The transverse-field Ising model on a pentagonal antiprism, at Γ = 1

With Pauli matrices on 10 sites, H = C − Γ Σ Xᵢ and C = Σ J ZᵢZⱼ over 20 bonds:
J = 2 on 1–6, 1–7, 2–7, 2–8, 3–8, 3–9, 4–9, 4–10, 5–6, 5–10
J = −1 on 1–2, 1–5, 2–3, 3–4, 4–5, 6–7, 6–10, 7–8, 8–9, 9–10
Bound the lowest energy E₀.

Bounds are rounded outwards (lower ones down, upper ones up), and the values g(b) are rounded down before they are summed. Errors come from the printed bounds.

C is least, −30, in 2 configurations, such as {1…5} down. So −30 − 10×1 = −40 ≤ E₀ ≤ −30. Give each site half of its bonds' energy, of size at most ½Σ|J|. Xᵢ anticommutes with that, so E₀ ≥ −10×√(1² + 3²) ≥ −31.623.

No off-diagonal element is positive, so E₀ ≥ min Hψ/ψ over configurations, for any ψ > 0 (Barta). Take ψ = r^(C/2) with r = 0.676. If flipping site i raises C by 2bᵢ, then Hψ/ψ = Σ g(bᵢ) with g(b) = −b/2 − 0.676ᵇ, which is at least −3.096 at b = 6, −2.209 at 4, −1.457 at 2, −1 at 0, −1.189 at −2, −2.789 at −4, −7.479 at −6. The worst configuration at each value of C:
C | configurations | down spins of the worst | Hψ/ψ
−30 | 2 | {1…5} | 10g(6) ≥ −30.96
−18 | 20 | {1,2,3,4} | 5g(6) + 2g(4) + 2g(2) + g(−6) ≥ −30.291
−14 | 70 | {1,2,3,4,6} | 4g(6) + 2g(4) + 2g(0) + 2g(−2) ≥ −21.18
−10 | 20 | {1,2,3} | 3g(6) + 2g(4) + 2g(2) + g(−2) + 2g(−4) ≥ −23.387
−6 | 150 | {1,2,3,5,6} | 2g(6) + 2g(4) + 2g(2) + 2g(0) + 2g(−6) ≥ −30.482
−2 | 220 | {1,3,4,6} | g(6) + 2g(4) + g(2) + 2g(0) + 3g(−2) + g(−6) ≥ −22.017
2 | 200 | {1,2,5,6} | 2g(4) + 2g(2) + 2g(0) + g(−2) + 2g(−4) + g(−6) ≥ −23.578
6 | 220 | {1,3,5,6} | 3g(2) + 4g(0) + 3g(−6) ≥ −30.808
10 | 122 | {3,5,6,8} | 4g(0) + 4g(−2) + 2g(−6) ≥ −23.714
So Barta's bound is E₀ ≥ −30.96.

The eigenvector certifies −30.83573 ≤ E₀ ≤ −30.83572. It has mean X ≈ 0.17, and weight ≈ 0.93 on the 2 minima of C. Optimized Barta and Rayleigh bounds, with sizes counted after symmetry, and errors from that upper end relative to the 0.83572 that it gains below −30:
  log ψ ∝ C (1 parameter): −30.950 (14%) and −30.589 (30%)
  a weight per bond (2 parameters): −30.950 (14%) and −30.695 (17%)
  + ZᵢZⱼ at distance 2 (4 parameters): −30.889 (6.4%) and −30.807 (3.4%)
  + all ZᵢZⱼ (5 parameters): −30.868 (3.9%) and −30.812 (2.8%)
  + any function of each bᵢ (8 parameters): −30.8378 (0.25%) and −30.8340 (0.21%)
Minimizing ⟨H⟩ subject only to ⟨O†O⟩ ≥ 0 needs no enumeration. It gives −30.976 (17%; 16 moments) with O spanned by 1 and single Paulis, −30.976 (17%; 35 moments) with bond ZZ too and −30.8376 (0.22%; 221 moments, 0.7 s) with all bond strings.

The two simple lower bounds at other fields, each retuned:
Γ | anticommutation ≥ | r | Barta ≥ | E₀ ≤
0.25 | −30.11 | 0.53 | −30.06 | −30.05
3 | −42.43 | 0.8297 | −39.79 | −37.85
10 | −104.41 | 0.9475 | −102.40 | −101.42